Entropy of the five-colouring problem on the martini lattice

The infinite martini lattice has sites A, B, C and D in each cell (x,y). The bonds are A–B, A–C, A–D(0,−1), B–C, B–D(−1,0), C–D and their translates, where a bare letter means cell 0. Each site has one of the colours a, b, c, d, e, and δᵢⱼ is 1 for equal colours and 0 otherwise. The Boltzmann weight has a factor (1 − δᵢⱼ) for each bond. Z sums these weights on a box of N sites with free boundaries. Bound p = lim (ln Z)/N, the entropy per site.

Bounds are rounded outwards (lower ones down, upper ones up). Gaps and percentages come from the printed numbers.

Label sublattices by x − y mod 3, and give the states a, b, c, d, e independent probabilities (0, 1/2, 0, 1/2, 0) on A₀, B₂ and C₁; (1/2, 0, 1/2, 0, 0) on A₁, B₀ and C₂; (0, 0, 0, 0, 1) on A₂, B₁ and C₀; (1/4, 1/4, 1/4, 1/4, 0) on D₀; (1/3, 0, 1/3, 0, 1/3) on D₁; (0, 1/3, 0, 1/3, 1/3) on D₂, which breaks no exclusion. No state has an entropy above p, so p ≥ 0.6452.

Order the sites by y, then x, then letter, and write the weight as a product of one factor W per site, which depends on that site and on a few earlier ones, its shield. Summing over the last site turns its W into a number R(shield), and so on backwards, so each site multiplies Z by between min R and max R. Moving a positive factor from some sites in one W to their translates in another leaves p unchanged, and can make R more even. Each site is numbered 0, and its shield 1, 2, … is the first k of its list, but always includes those before the semicolon, with which it interacts.
A: D(0,−1); D(−1,0), D(1,−1), D(2,−1), D(3,−1), D(−2,0), D(4,−1)
B: A, D(−1,0); D(1,−1), D(2,−1), D(3,−1), D(−2,0), D(4,−1)
C: B, A; D(1,−1), D(−1,0), D(2,−1), D(3,−1), D(−2,0)
D: C; D(1,−1), D(−1,0), D(2,−1), D(3,−1), D(−2,0), D(4,−1)
Shield states are listed up to permuting the colours. States that break an exclusion within the shield cannot occur, and are left out.

With nothing moved, only the sites that interact with site 0 matter.
A: W = (1 − δ₀₁), and R = 4 always.
B: W = (1 − δ₀₁)(1 − δ₀₂), so R(aa) = 4, R(ab) = 3.
C: With the exclusion already obeyed on 1–2, W = (1 − δ₀₁)(1 − δ₀₂), and R = 3 always.
D: W = (1 − δ₀₁), and R = 4 always.
Hence 4 × 3 × 3 × 4 ≤ e^(4p) ≤ 4 × 4 × 3 × 4, and 1.242 ≤ p ≤ 1.315.

At k = 2, move factors from 1,2 of A to 2,0 of D and 1,2 of B to 0,2 of A.
A: W = (1 − δ₀₁) · (13/12)^δ₁₂ · (4/3)^δ₀₂, and R = 4×13/12 = 13/3 always.
B: W = (1 − δ₀₁)(1 − δ₀₂) · (3/4)^δ₁₂, and R = 4×3/4 = 3 always.
C: With the exclusion already obeyed on 1–2, W = (1 − δ₀₁)(1 − δ₀₂), and R = 3 always.
D: W = (1 − δ₀₁) · (12/13)^δ₀₂, so R(aa) = 4, R(ab) = 12/13 + 3 = 51/13.
Hence 13/3 × 3 × 3 × 51/13 ≤ e^(4p) ≤ 13/3 × 3 × 3 × 4, and 1.2576 ≤ p ≤ 1.2625.

At k = 3, move factors from 1,2 of A to 2,0 of D; 1,2 of B to 0,2 of A; 2,3 of C to 0,3 of A; 1,3 of C to 0,3 of B and 1,2 of D to 0,3 of C.
A: W = (1 − δ₀₁) · (13/12)^δ₁₂ · (4/3)^δ₀₂ · (148/149)^δ₀₃, so R(aaa) = R(aba) = 4×1.08333 ≈ 4.3333, R(aab) = 1.07606 + 3×1.08333 ≈ 4.3261, R(abb) = 1.3244 + 3 = 4.3244, R(abc) = 1.3333 + 0.9933 + 2 = 4.3266.
B: W = (1 − δ₀₁)(1 − δ₀₂) · (3/4)^δ₁₂ · (148/149)^δ₀₃, so R(aaa) = R(aba) = R(abb) = 4×3/4 = 3, R(aab) = 111/149 + 3×3/4 = 1785/596, R(abc) = 148/149 + 2 = 446/149.
C: With the exclusion already obeyed on 1–2, W = (1 − δ₀₁)(1 − δ₀₂) · (149/148)^(δ₁₃ + δ₂₃) · (52/51)^δ₀₃, so R(aba) = R(abb) = 3×149/148 = 447/148, R(abc) = 52/51 + 2 = 154/51.
D: W = (1 − δ₀₁) · (12/13)^δ₀₂ · (51/52)^δ₁₂, and R = 4×51/52 = 51/13 always.
Hence, rounding outwards, 4.3243 × 446/149 × 154/51 × 51/13 ≤ e^(4p) ≤ 4.3334 × 3 × 447/148 × 51/13, and 1.2581 ≤ p ≤ 1.2593.

Next, arbitrary moved factors are optimized for each side separately, the lower one by a local search. The upper bound is then the Markov entropy decomposition, which replaces the entropy per site by that of a site given its shield. Gaps are relative to Δ ≈ 1.26, the midpoint of the best bounds.
k | shield states | p ≥ | p ≤ | gap/Δ | time
1 | 5 | 1.242 | 1.315 | 5.8% | 0.04 s
2 | 7 | 1.2576 | 1.2625 | 0.39% | 0.06 s
3 | 18 | 1.25848 | 1.25883 | 0.028% | 0.08 s
4 | 52 | 1.258523 | 1.258600 | 0.0061% | 0.09 s
5 | 183 | 1.2585803 | 1.2585857 | 0.00043% | 0.1 s
6 | 719 | 1.2585838 | 1.2585851 | 0.00010% | 0.3 s
7 | 3,068 | 1.258584112 | 1.258584194 | 6.5×10⁻⁶% | 8 s

The Bethe approximation, 1.2747, lies 1.3% of Δ above the best upper bound. At k = 5, the upper bound is 1.315 with nothing moved, no better with one-site factors, 1.2586408 with pairs, 1.2585859 with triples and 1.2585857 with four-site factors, as with all factors.